A spin-5 Bose gas with collision energies 1, 0, 1, 0, 1, 5: bounds for all particle numbers

N bosons of spin f = 5 share one spatial mode, so each has 11 states. With n_F the number of pairs of total spin F = 0, 2, 4, 6, 8, 10,
H = n₀ + n₄ + n₈ + 5 n₁₀.
Bound the ground-state energy E_N for every N, and the energy per pair e = lim 2E_N/N².

Bounds are rounded outwards (lower ones down, upper ones up), and the certificate's constant and x_F terms down. Gaps and percentages come from the printed numbers.

The energy per pair is linear in the fractions x_F of pairs with each F, and any condensate bounds it from above. In one Zeeman state the x_F are squared Clebsch–Gordan coefficients, and the energies are about 5 for |5⟩, 3.105 for |4⟩, 2.342 for |3⟩, 2.306 for |2⟩, 2.076 for |1⟩ and 2.116 for |0⟩. The lowest has x = (0, 25/143, 20/143, 28/187, 504/2717, 1470/4199). Among all superpositions of two Zeeman states, the following have the two lowest interior minima. The state √p |4⟩ + √(1 − p) |−3⟩ has at most (59/19) p² + (3783/1615) (1 − p)² + 0.45168 p(1 − p), which is at most 1.4458 at p = 0.424. The state √p |3⟩ + √(1 − p) |−3⟩ has at most (3783/1615) p² + (3783/1615) (1 − p)² + 1.87089 p(1 − p), which is at most 1.6390 at p = 1/2. Varying all 11 amplitudes gives e ≤ 1.4182, with x ≈ (0.002, 0.171, 0.003, 0.293, 0.311, 0.220).

For k = 1, …, 10, the rank-k multipole's square, N + 2 Σ R_k(F) n_F with the 6j symbol R_k(F) = 11{5 5 F; 5 5 k}, isn't negative. So G_k = Σ R_k(F) x_F ≥ −1/(N − 1), which tends to 0. Minimizing over the x_F under such conditions bounds e from below. Start from e ≥ 0 at x₂ = 1, and each time impose the violated one that gains most. Bounds come from the unrounded minima.
1. G₁ = (−30 x₀ − 27 x₂ − 20 x₄ − 9 x₆ + 6 x₈ + 25 x₁₀)/30 is −0.9 there. Imposing G₁ ≥ 0 gives e ≥ 0.6000, at x₆ = 2/5 and x₈ = 3/5. In its place, G₆ (which was −0.38) would give 0.0874, G₃ (which was −0.45) would give no gain and G₈ (which was −0.45) would give no gain.
2. G₂ = (390 x₀ + 277 x₂ + 60 x₄ − 149 x₆ − 174 x₈ + 225 x₁₀)/390 is −0.421 there. Imposing G₂ ≥ 0 gives e ≥ 1.2964, at x₂ = 75/286, x₈ = 125/209 and x₁₀ = 69/494. In its place, G₃ (which was −0.051) would give 0.6888.
3. G₃ = (−2730 x₀ − 1232 x₂ + 805 x₄ + 1036 x₆ − 924 x₈ + 900 x₁₀)/2730 is −25/91 there. Imposing G₃ ≥ 0 gives e ≥ 1.4112, at x₂ ≈ 0.175, x₆ ≈ 0.294, x₈ ≈ 0.311 and x₁₀ ≈ 0.220. In its place, G₈ (which was −0.088) would give 1.3379.
All 10 now hold. As Σ x_F = 1,
x₀ + x₄ + x₈ + 5 x₁₀ ≥ 1.41122 + 2.8408 G₁ + 1.8783 G₂ + 0.41787 G₃ + 0.96915 x₀ + 1.07045 x₄,
so for every N, 1.41122 N(N − 1) − 5.13697 N ≤ 2E_N ≤ 1.4182 N(N − 1). This certificate is rounded.

Unrounded, the best condensate has, for k ≤ 8, G₁ ≈ 0, G₂ ≈ 0.00084, G₃ ≈ 0, G₄ ≈ 0.15, G₅ ≈ 0.056, G₆ ≈ 0.021, G₇ ≈ 0.24, G₈ ≈ 0.043. With its energy rounded up to 1.4182, the excess of 0.00698 over 1.41122 comes from the certificate's terms (multiplier times value in the unrounded state), led by 1.07045·0.00300 for x₄ (46%), 0.96915·0.00216 for x₀ (30%) and 1.8783·0.000837 for G₂ (23%). The other 1% is rounding.

Any q of the bosons have at least the q-particle ground energy, so that energy per pair also bounds e. It can be taken for the plain H, or after subtracting the best multiples of the G_k.
q | levels | e ≥, plain | e ≥, with G_k | gap | time
2 | 6 | 0.0000 | 1.4112 | 1.2% | 1 ms
3 | 18 | 0.0797 | 1.4112 | 1.2% | 0.1 s
4 | 55 | 0.3277 | 1.4112 | 1.2% | 0.2 s
6 | 338 | 0.6104 | 1.4112 | 1.2% | 0.4 s
Gaps are shares of 2 − 1.4182, the gain over the mean pair energy. So 1.4112 ≤ e ≤ 1.4182. With the energy capped at that upper bound, the linear program proves that the optimal condensate has x₀ ≤ 0.008 and a spin per boson, √(30 G₁), of at most 0.28.

At finite N, the bounds on E_N are:
N | ≥ (same certificate) | ≥ (linear program at this N) | ≤ (diagonalization) | ≤ (condensate)
5 | 1.2 | 2.6 | 5.5 | 14.2
6 | 5.7 | 6.4 | 9.2 | 21.3
8 | 18.9 | 18.9 | 25.6 | 39.8
9 | 27.6 | 27.6 | 35.2 | 51.1
12 | 62.3 | 62.3 | 71.3 | 93.7